Anticommutation bounds for Ising bonds with mixed axes in a field on a 13-site fragment of the triangular lattice

With Pauli matrices X, Y, Z on 13 sites, H is the sum of
−XᵢXⱼ on i–j = 1–2, 3–4, 3–5, 4–5, 4–6, 4–7, 5–7, 5–8, 6–9, 8–10, 9–10, 11–12, 11–13
−2ZᵢZⱼ on i–j = 1–3, 2–3, 6–7, 7–8, 7–9, 7–10, 9–11, 10–11, 12–13
−2Zᵢ on every site
Bound its lowest eigenvalue E₀.

Bounds, including those on the stars' eigenvalues, are rounded outwards (lower ones down, upper ones up). Percentages come from the printed bounds.

The 35 terms alone give E₀ ≥ −13×1 − 22×2 = −57. If strings P anticommute in pairs, (Σ cP)² = Σ c². Split H into such groups, and add up their minima:
  −X₁X₂ − 2Z₁ ≥ −√5
  −X₃X₄ − 2Z₃ ≥ −√5
  −X₃X₅ − 2Z₂Z₃ ≥ −√5
  −X₄X₅ − 2Z₄ ≥ −√5
  −X₄X₆ − 2Z₆ ≥ −√5
  −X₄X₇ − 2Z₆Z₇ ≥ −√5
  −X₅X₇ − 2Z₇ ≥ −√5
  −X₅X₈ − 2Z₈ ≥ −√5
  −X₆X₉ − 2Z₉Z₁₁ ≥ −√5
  −X₈X₁₀ − 2Z₇Z₁₀ ≥ −√5
  −X₉X₁₀ − 2Z₁₀Z₁₁ ≥ −√5
  −X₁₁X₁₂ − 2Z₁₂ ≥ −√5
  −X₁₁X₁₃ − 2Z₁₃ ≥ −√5
  the 9 terms left, one by one, ≥ −18
So E₀ ≥ −13×√5 − 9×2 ≥ −47.069.

Halving some terms between two groups does better:
  −0.5X₁X₂ − 2Z₁ ≥ −√4.25
  −0.5X₁X₂ − 2Z₂ ≥ −√4.25
  −X₃X₄ − 2Z₂Z₃ ≥ −√5
  −0.5X₃X₅ − 2Z₁Z₃ ≥ −√4.25
  −0.5X₃X₅ − 2Z₃ ≥ −√4.25
  −X₄X₅ − 2Z₄ ≥ −√5
  −0.5X₄X₆ − 2Z₆Z₇ ≥ −√4.25
  −0.5X₄X₆ − 2Z₆ ≥ −√4.25
  −0.5X₄X₇ − 2Z₇Z₈ ≥ −√4.25
  −0.5X₄X₇ − 2Z₇Z₁₀ ≥ −√4.25
  −0.5X₅X₇ − 2Z₇Z₉ ≥ −√4.25
  −0.5X₅X₇ − 2Z₇ ≥ −√4.25
  −X₅X₈ − 2Z₅ ≥ −√5
  −0.5X₆X₉ − 2Z₉Z₁₁ ≥ −√4.25
  −0.5X₆X₉ − 2Z₉ ≥ −√4.25
  −0.5X₈X₁₀ − 2Z₁₀Z₁₁ ≥ −√4.25
  −0.5X₈X₁₀ − 2Z₈ ≥ −√4.25
  −X₉X₁₀ − 2Z₁₀ ≥ −√5
  −0.5X₁₁X₁₂ − 2Z₁₂Z₁₃ ≥ −√4.25
  −0.5X₁₁X₁₂ − 2Z₁₂ ≥ −√4.25
  −0.5X₁₁X₁₃ − 2Z₁₁ ≥ −√4.25
  −0.5X₁₁X₁₃ − 2Z₁₃ ≥ −√4.25
So E₀ ≥ −18×√4.25 − 4×√5 ≥ −46.053.

Or split H into stars, each with the field on a site and half of each of its bonds. Their lowest eigenvalues are at least −3.042 for {1,2,12,13}, −4.124 for {3,9,10,11}, −2.829 for {4,5}, −3.163 for {6,8} and −6.083 for {7}, so E₀ ≥ −46.731.

From above, take a stabilizer state with Z₁ = Z₂ = Z₃ = Z₄ = Z₅ = Z₆ = Z₇ = Z₈ = Z₉ = Z₁₀ = Z₁₁ = Z₁₂ = Z₁₃ = +1. Then Z₁Z₃ = Z₁·Z₃ = +1, Z₂Z₃ = Z₂·Z₃ = +1, Z₆Z₇ = Z₆·Z₇ = +1, Z₇Z₈ = Z₇·Z₈ = +1, Z₇Z₉ = Z₇·Z₉ = +1, Z₇Z₁₀ = Z₇·Z₁₀ = +1, Z₉Z₁₁ = Z₉·Z₁₁ = +1, Z₁₀Z₁₁ = Z₁₀·Z₁₁ = +1 and Z₁₂Z₁₃ = Z₁₂·Z₁₃ = +1. The other 13 terms average 0, as each anticommutes with one of these (X₁X₂ with Z₁, X₃X₄ with Z₃, X₃X₅ with Z₃, X₄X₅ with Z₄, X₄X₆ with Z₄, X₄X₇ with Z₄, X₅X₇ with Z₅, X₅X₈ with Z₅, …). So E₀ ≤ −22×2 = −44.

A Lanczos vector on 8192 states certifies E₀ ≤ −44.88050. Relative to that upper bound, the groups are 2.6% off, the stars 4.1% and the stabilizer state 2.0%. A moment bound minimizes ⟨H⟩ requiring only ⟨O†O⟩ ≥ 0, for O in the span of 1 and:
  the 39 single Paulis (82 moments after symmetry): E₀ ≥ −45.983, 2.5% off
  the 35 terms, knowing only which anticommute (Lovász): E₀ ≥ −45.896, 2.3% off
  the terms, with their true products (237 moments): E₀ ≥ −45.350, 1.0% off
  + all strings on a site or bond (1336 moments, 1 s): E₀ ≥ −44.8807, <0.001% off
  + products of touching terms (1805 moments, 3 s): E₀ ≥ −44.8806, <0.001% off

Uncertified means of each type of term:
term | Lovász | last relaxation | a ground state
XX | 0.285 | 0.142 | 0.142
ZZ | 0.956 | 0.977 | 0.977
Z | 0.960 | 0.979 | 0.979